Bounds on the magnetization curve of the spin-1 Heisenberg antiferromagnet on a 1/9-depleted body-centred cubic lattice, J = (1, 3/4, 2/3)

Spins 1 sit on an infinite body-centred cubic lattice with 1/9 of its sites removed. Its 3D cell has eight sites (A1 to A4, B1 to B4), and B4(1,0,0) is B4 shifted by (1,0,0) cells. Each cell's 28 bonds form three symmetry classes:
class 1, J₁ = 1: B1–B4, B1–B4(1,0,0), B2–B3, B2–B3(−1,0,0) (making chains)
class 2, J₂ = 3/4: A1–A2, A1–A2(1,0,0), A1–A4, A1–A4(1,0,0), A2–A3, A2–A3(−1,0,0), A3–A4, A3–A4(1,0,0) (making one-dimensional strands)
class 3, J₃ = 2/3: A1–B1, A1–B1(1,0,0), A1–B2, A1–B2(1,0,0), A2–B1(0,0,1), A2–B1(−1,0,1), A2–B3, A2–B3(−1,0,0), A3–B3(0,1,0), A3–B3(1,1,0), A3–B4(0,0,1), A3–B4(1,0,1), A4–B2(0,1,0), A4–B2(1,1,0), A4–B4, A4–B4(1,0,0) (making one-dimensional strands)
H = Σ J Sᵢ·Sⱼ − h Σ Sᶻᵢ counts each bond once, with ħ = 1. Bound the ground-state energy per site e at every h ≥ 0, and the field h* at which all spins become polarized.

Decimal bounds and ranges are rounded outwards (lower ends down, upper ends up). Gaps and the trial energy's size come from the rounded bounds.

Let c₁, c₂, c₃ be the mean of ⟨S·S⟩ over each class, and m that of ⟨Sᶻ⟩, which by site letter is m = (1/2)m(A) + (1/2)m(B). Then e = (1/2)c₁ + (3/4)c₂ + (4/3)c₃ − hm. A piece with total spin T has Tᶻ ≤ T, so any rising line under its levels, plotted against T, is an operator inequality in Tᶻ. Averaged over the piece's symmetry copies, it holds for these means in any state. S₁, S₂, … are a piece's spins as listed, and a sum of spins shares its letter with its quantum number.

The bond B1–B4 has levels −2, −1, 1 at T = 0, 1, 2, so c₁ ≥ max[−2, 2m(B) − 2, 4m(B) − 3].
The bond A1–A2 likewise gives c₂ ≥ max[−2, 2m(A) − 2, 4m(A) − 3].
The bond A1–B1 likewise gives c₃ ≥ max[−2, m(A) + m(B) − 2, 2m(A) + 2m(B) − 3].
(a) On the complete bipartite graph of 2 + 3 sites {A1, A1(1,0,0), A2(1,0,0), B1(1,0,0), B2(1,0,0)}, K = S₁+S₂, L = S₃+S₄+S₅ and T = K+L give K·L = (1/2)T(T+1) − (1/2)L(L+1) − (1/2)K(K+1). Its lowest level for each T is −6, −8, −6, −3, 1, 6 at T = 0, 1, 2, 3, 4, 5, and Tᶻ averages to 3m(A) + 2m(B). So
  2c₂ + 4c₃ ≥ max[−8, 6m(A) + 4m(B) − 10, 9m(A) + 6m(B) − 12, 12m(A) + 8m(B) − 15, 15m(A) + 10m(B) − 19].
(b) On the six-arm star {B1, A1, B4, A1(−1,0,0), A2(0,0,−1), B4(1,0,0), A2(1,0,−1)}, K = S₂+…+S₇ and T = S₁+K give S₁·K = (1/2)T(T+1) − (1/2)K(K+1) − 1. Its lowest level for each T is −2, −3, −4, −5, −6, −7, −1, 6 at T = 0, 1, 2, 3, 4, 5, 6, 7, and Tᶻ averages to 4m(A) + 3m(B). So
  2c₁ + 4c₃ ≥ max[−7, 24m(A) + 18m(B) − 37, 28m(A) + 21m(B) − 43].
(c) On the eight-arm star {A1, A2, A4, B1, B2, A2(1,0,0), A4(1,0,0), B1(1,0,0), B2(1,0,0)}, K = S₂+…+S₉ and T = S₁+K give S₁·K = (1/2)T(T+1) − (1/2)K(K+1) − 1. Its lowest level for each T is −2, −3, −4, −5, −6, −7, −8, −9, −1, 8 at T = 0, 1, 2, 3, 4, 5, 6, 7, 8, 9, and Tᶻ averages to 5m(A) + 4m(B). So
  4c₂ + 4c₃ ≥ max[−9, 40m(A) + 32m(B) − 65, 45m(A) + 36m(B) − 73].
(d) On the square {A1, B3, B2, B2(1,0,0)} (opposite corners first), K = S₁+S₂, L = S₃+S₄ and T = K+L give K·L = (1/2)T(T+1) − (1/2)L(L+1) − (1/2)K(K+1). Its lowest level for each T is −6, −5, −3, 0, 4 at T = 0, 1, 2, 3, 4, and Tᶻ averages to m(A) + 3m(B). So
  2c₁ + 2c₃ ≥ max[−6, m(A) + 3m(B) − 6, 2m(A) + 6m(B) − 7, 3m(A) + 9m(B) − 9, 4m(A) + 12m(B) − 12].

Minimizing e under these, with c₁ ≤ 1, c₂ ≤ 1, c₃ ≤ 1, |m(A)| ≤ 1 and |m(B)| ≤ 1, gives a broken line:
h | optimal c₁, c₂, c₃ | optimal m(A), m(B) | e ≥
0 to 5/9 | −2, −3/2, −3/4 | 1/4, 0 | −25/8 − (1/8)h
5/9 to 5/6 | −5/3, −4/3, −11/12 | 1/3, 1/6 | −55/18 − (1/4)h
5/6 to 5/4 | −3/2, −5/4, −1 | 3/8, 5/24 | −145/48 − (7/24)h
5/4 to 41/9 | −23/17, −20/17, −73/68 | 7/17, 15/68 | −305/102 − (43/136)h
41/9 to 24/5 | −8/11, −16/11, −35/44 | 3/11, 25/44 | −83/33 − (37/88)h
24/5 to 51/8 | −5/7, −10/7, −11/14 | 2/7, 4/7 | −52/21 − (3/7)h
51/8 to 7 | −7/8, −1, −5/8 | 1/2, 1/2 | −97/48 − (1/2)h
7 to 200/27 | −1/2, −1, −7/16 | 1/2, 5/8 | −19/12 − (9/16)h
200/27 to 53/6 | −3/11, −9/11, −15/44 | 6/11, 15/22 | −53/44 − (27/44)h
53/6 to 28/3 | 0, 0, 0 | 3/4, 3/4 | −(3/4)h
28/3 to 32/3 | 1/2, 0, 1/4 | 3/4, 7/8 | 7/12 − (13/16)h
above 32/3 | 1, 1, 1 | 1, 1 | 31/12 − h
As e is concave in h, and its slope is at least −1, only the corners need proof, each by a positive combination of the inequalities. For example:
  h = 0: e = (5/24)c₁ + (7/24)(c₁ + 2c₃) + (3/4)(c₂ + c₃) ≥ −5/12 − 49/48 − 27/16 = −25/8
  h = 51/8: e = (1/3)(c₂ − 2m(A)) + (5/24)(2c₂ + 4c₃ − 9m(A) − 6m(B)) + (5/24)(c₁ + c₃ − m(A) − 3m(B)) + (7/48)(2c₁ + 2c₃ − 3m(A) − 9m(B)) ≥ −2/3 − 5/2 − 35/48 − 21/16 = −125/24
  h = 32/3: e = (1/2)(c₁ − 4m(B)) + (1/12)(c₂ − 4m(A)) + (1/3)(2c₂ + 4c₃ − 15m(A) − 10m(B)) ≥ −3/2 − 1/4 − 19/3 = −97/12

Trial states give upper bounds. In the cone state the spins have azimuth 0° at A1, 180° at A2, 0° at A3, 180° at A4, 180° at B1, 180° at B2, 0° at B3, 0° at B4, advancing by 0°, 180° and 180° per cell along the axes, and one polar angle θ. So e ≤ −(31/12) sin²θ + (31/12) cos²θ − h cos θ, which is least at cos θ = (3/31)h, up to 1.
State 1 has all spins up: c₁ = 1, c₂ = 1, c₃ = 1 and m = 1, so e ≤ 31/12 − h.

The pieces are added one at a time below. Gaps are relative to 2.583, the size of the trial energy at h = 0. The last column is what the inequalities allow once e is at most the trial energy, before that is rounded.
h | e ≥ from bonds | with (a) | with (b) | with (c) | with (d) | e ≤ | gap | m over its saturated value
0 | −5.167 | −3.834 | −3.584 | −3.125 | −3.125 | −2.583 (cone) | 21% | ≤ 0.41
2 | −5.167 | −4.112 | −3.917 | −3.676 | −3.623 | −2.776 (cone) | 33% | ≤ 0.55
4 | −5.167 | −4.445 | −4.367 | −4.343 | −4.255 | −3.357 (cone) | 35% | 0.05 to 0.68
6 | −5.584 | −5.112 | −5.112 | −5.112 | −5.048 | −4.325 (cone) | 28% | 0.20 to 0.81
8 | −6.584 | −6.195 | −6.195 | −6.195 | −6.114 | −5.680 (cone) | 17% | 0.36 to 0.91
10 | −7.750 | −7.542 | −7.542 | −7.542 | −7.542 | −7.422 (cone) | 4.6% | 0.68 to 1.00

Above h = 32/3 the lower bound equals the polarized state's energy, so h* ≤ 32/3. The cone is lower than that state up to h = 31/3. Small tilts εu, with u = −3, 3, −3, 3, 2, 2, −2, −2 on A1, A2, A3, A4, B1, B2, B3, B4 and reversed with each step along the second or third axis, do better. As Σ(uᵢ − uⱼ)² is 64, 288 and 400 by class, they change a cell's energy by ε²/2 times hΣSᵢuᵢ² − ΣJSᵢSⱼ(uᵢ − uⱼ)² = 52h − 1640/3, which is negative for h < 410/39. So 10.512 ≤ h* ≤ 10.667.